Exactly solvable pieces for the SU(3) Heisenberg model on a 2/9-depleted triangular lattice, J = (1, 2/3, 1/2)

SU(3) spins, each with three colours, sit on an infinite triangular lattice with 2/9 of its sites removed. Its 2D cell has seven sites (A, B1 to B6), and B5(1,0) is B5 shifted by (1,0) cells. Each cell's 15 bonds form three symmetry classes:
class 1, J₁ = 1: B1–B5(1,0), B2–B6(−1,1), B3–B4(0,1) (making dimers)
class 2, J₂ = 2/3: A–B1, A–B2, A–B3, A–B4, A–B5, A–B6 (making six-arm stars)
class 3, J₃ = 1/2: B1–B3, B1–B6, B2–B3, B2–B5, B4–B5, B4–B6 (making hexagons)
H = Σ J Pᵢⱼ counts each bond once, and Pᵢⱼ swaps two sites' colours. Bound the ground-state energy per site, e.

Decimal bounds are rounded outwards (lower ones down, upper ones up). Gaps and percentages come from the printed numbers.

Let pₖ be the mean of ⟨P⟩ over class k. The classes have 3/7, 6/7 and 6/7 bonds per site, so e = (3/7)p₁ + (4/7)p₂ + (3/7)p₃. An operator inequality on a small piece, averaged over its symmetry copies, constrains p₁, p₂ and p₃ in any state. Minimizing e under such constraints gives a lower bound. A piece's sites are numbered as listed. The sum C of all swaps within a set equals Σ (column − row) over the boxes of its Young diagram, which has at most three rows, and subsets' diagrams combine by the Littlewood–Richardson rule. Diagrams are given by row lengths, in the order of the C terms.

Single bonds allow −1 ≤ p₁, p₂, p₃ ≤ 1, so e ≥ −10/7, with the optimum p = (−1, −1, −1).

Stars.
(a) On the four-arm star {B1, A, B3, B6, B5(1,0)}, P₁₂+P₁₃+P₁₄+P₁₅ = C(1…5) − C(2…5) has minimum −2, at [2,2,1] [2,2] (C = −2, 0) and [3,1,1] [3,1] (C = 0, 2), and next −1, at [4,1] [4] (C = 5, 6). Its bonds 1–5 (class 1), 1–2 (class 2) and 1–3, 1–4 (class 3) give p₁ + p₂ + 2p₃ ≥ −2, which the last optimum's −4 violates.
(b) On the six-arm star {A, B1, B2, B3, B4, B5, B6}, P₁₂+P₁₃+P₁₄+P₁₅+P₁₆+P₁₇ = C(1…7) − C(2…7) has minimum −2, at [3,3,1] [3,3] (C = 1, 3), [4,2,1] [4,2] (C = 3, 5) and [5,1,1] [5,1] (C = 7, 9), and next −1. Its six bonds of class 2 give 6p₂ ≥ −2, which the last optimum's −6 violates.
By p₁ ≥ −1, (a) and (b), e = (3/14)p₁ + (3/14)(p₁ + p₂ + 2p₃) + (5/84)(6p₂) ≥ −3/14 − 3/7 − 5/42 = −16/21, now at p = (−1, −1/3, −1/3).

Simplices gain nothing, as p = (−1, −1/3, −1/3) still satisfies the one inequality kept for these pieces: 2p₂ + p₃ ≥ −3, from equal weights on the triangle {A, B1, B3}.

Complete multipartite pieces.
(c) On the square {A, B1, B3, B6} (opposite corners first), P₁₃+P₁₄+P₂₃+P₂₄ = C(1…4) − C(3,4) − C(1,2) has minimum −2, at [2,1,1] [2] [1,1] (C = −2, 1, −1) and [2,2] [2] [2] (C = 0, 1, 1), up to swapping like groups of sites, and next 0, for example at [2,1,1] [1,1] [1,1] (C = −2, −1, −1). Its bonds 1–3, 1–4 (class 2) and 2–3, 2–4 (class 3) give 2p₂ + 2p₃ ≥ −2, which the last optimum's −4/3 satisfies.
They gain nothing, as p = (−1, −1/3, −1/3) still satisfies the one inequality kept for these pieces.

Pieces with weighted inner bonds gain nothing, as p = (−1, −1/3, −1/3) still satisfies all 21 inequalities kept for these pieces, which aren't listed here.

Trial states give upper bounds.
A group of n sites, antisymmetrized in n colours, has P = −1 inside. Between groups of n and m sites with s colours in common, ⟨P⟩ = s/(nm).
Colour {A} with 1, {B1, B5(1,0)} with 2,3, {B2, B6(−1,1)} with 2,3 and {B3, B4(0,1)} with 2,3, and repeat in every cell. Then p₁ = −1, p₂ = 0 and p₃ = 1/2, so e ≤ −3/14 < −0.2142.
Colour {A, B4, B3(0,−1)} with 1,2,3, {B1, B5(1,0)} with 1,2 and {B2, B6(−1,1)} with 1,3, and repeat in every cell. Then p₁ = −1, p₂ = (−1 + 5 × 1/3)/6 = 1/9 and p₃ = (2 × 1/4 + 4 × 1/3)/6 = 11/36, so e ≤ −59/252 < −0.2341.
Random colours have e = 10/21, and the second state gains 179/252 on that.

Each row keeps the pieces above it, except in the last column. Gaps run from the exact fractions above to the −59/252 of the second state, relative to that gain.
pieces added | inequalities kept for these pieces (the strongest for each left side) | e ≥ | gap | e ≥ from these and single bonds
single bonds | 6 | −1.4286 | 168% | −1.4286
stars | 9 | −0.7620 | 74% | −0.7620
simplices | 1 | −0.7620 | 74% | −1.4286
complete multipartite pieces | 1 | −0.7620 | 74% | −1.0000
pieces with weighted inner bonds | 21 | −0.7620 | 74% | −0.9048
The last column also rests on:
  4p₂ + 4p₃ ≥ −4, from weights 2 (3–4, 3–5) and 1 (1–2, 1–3, 1–4, 1–5) on the 5-site piece {A, B4, B3, B1, B2}
  p₁ + 5p₂ + 2p₃ ≥ −4, from weights 2 (3–4, 3–5) and 1 (1–2, 1–3, 1–4, 1–5) on the 5-site piece {B1, B5(1,0), A, B3, B6}
  for complete multipartite pieces, e = (3/7)p₁ + (1/7)p₂ + (3/14)(2p₂ + 2p₃) ≥ −3/7 − 1/7 − 3/7 = −1
  for pieces with weighted inner bonds, e = (8/21)p₁ + (1/12)(4p₂ + 4p₃) + (1/21)(p₁ + 5p₂ + 2p₃) ≥ −8/21 − 1/3 − 4/21 = −19/21
Of the inequalities kept in all rows together, 26 aren't printed above, as no bound in the table needs them.

So −0.7620 ≤ e ≤ −0.2341. The second state leaves slack 0 in p₁ ≥ −1, 31/18 in (a) and 8/3 in (b). Multiplied by 3/14, 3/14 and 5/84, that is 0%, 70% and 30% of the gap of 19/36. With e ≤ −59/252, single bonds and the lettered inequalities force p₁ ≤ 0.565; p₂ ≥ −0.334; p₃ ≤ 0.899.

With unweighted pieces alone, the bound depends on the number of colours as follows:
colours | inequalities that decide | e ≥
2 | p₁ ≥ −1 (bond); p₁ + p₂ + p₃ ≥ −1 (three-arm star); 2p₂ + p₃ ≥ 0 (triangle) | −3/7
3 | p₁ ≥ −1 (bond); p₁ + p₂ + 2p₃ ≥ −2 (four-arm star); 6p₂ ≥ −2 (six-arm star) | −16/21
4 | p₁ ≥ −1 (bond); p₁ + p₂ + 2p₃ ≥ −3 (four-arm star); 6p₂ ≥ −3 (six-arm star) | −29/28
5 | p₁ ≥ −1 (bond); p₃ ≥ −1 (bond); 6p₂ ≥ −4 (six-arm star) | −26/21
6 | p₁ ≥ −1 (bond); p₃ ≥ −1 (bond); 6p₂ ≥ −5 (six-arm star) | −4/3
8 | p₁ ≥ −1 (bond); p₂ ≥ −1 (bond); p₃ ≥ −1 (bond) | −10/7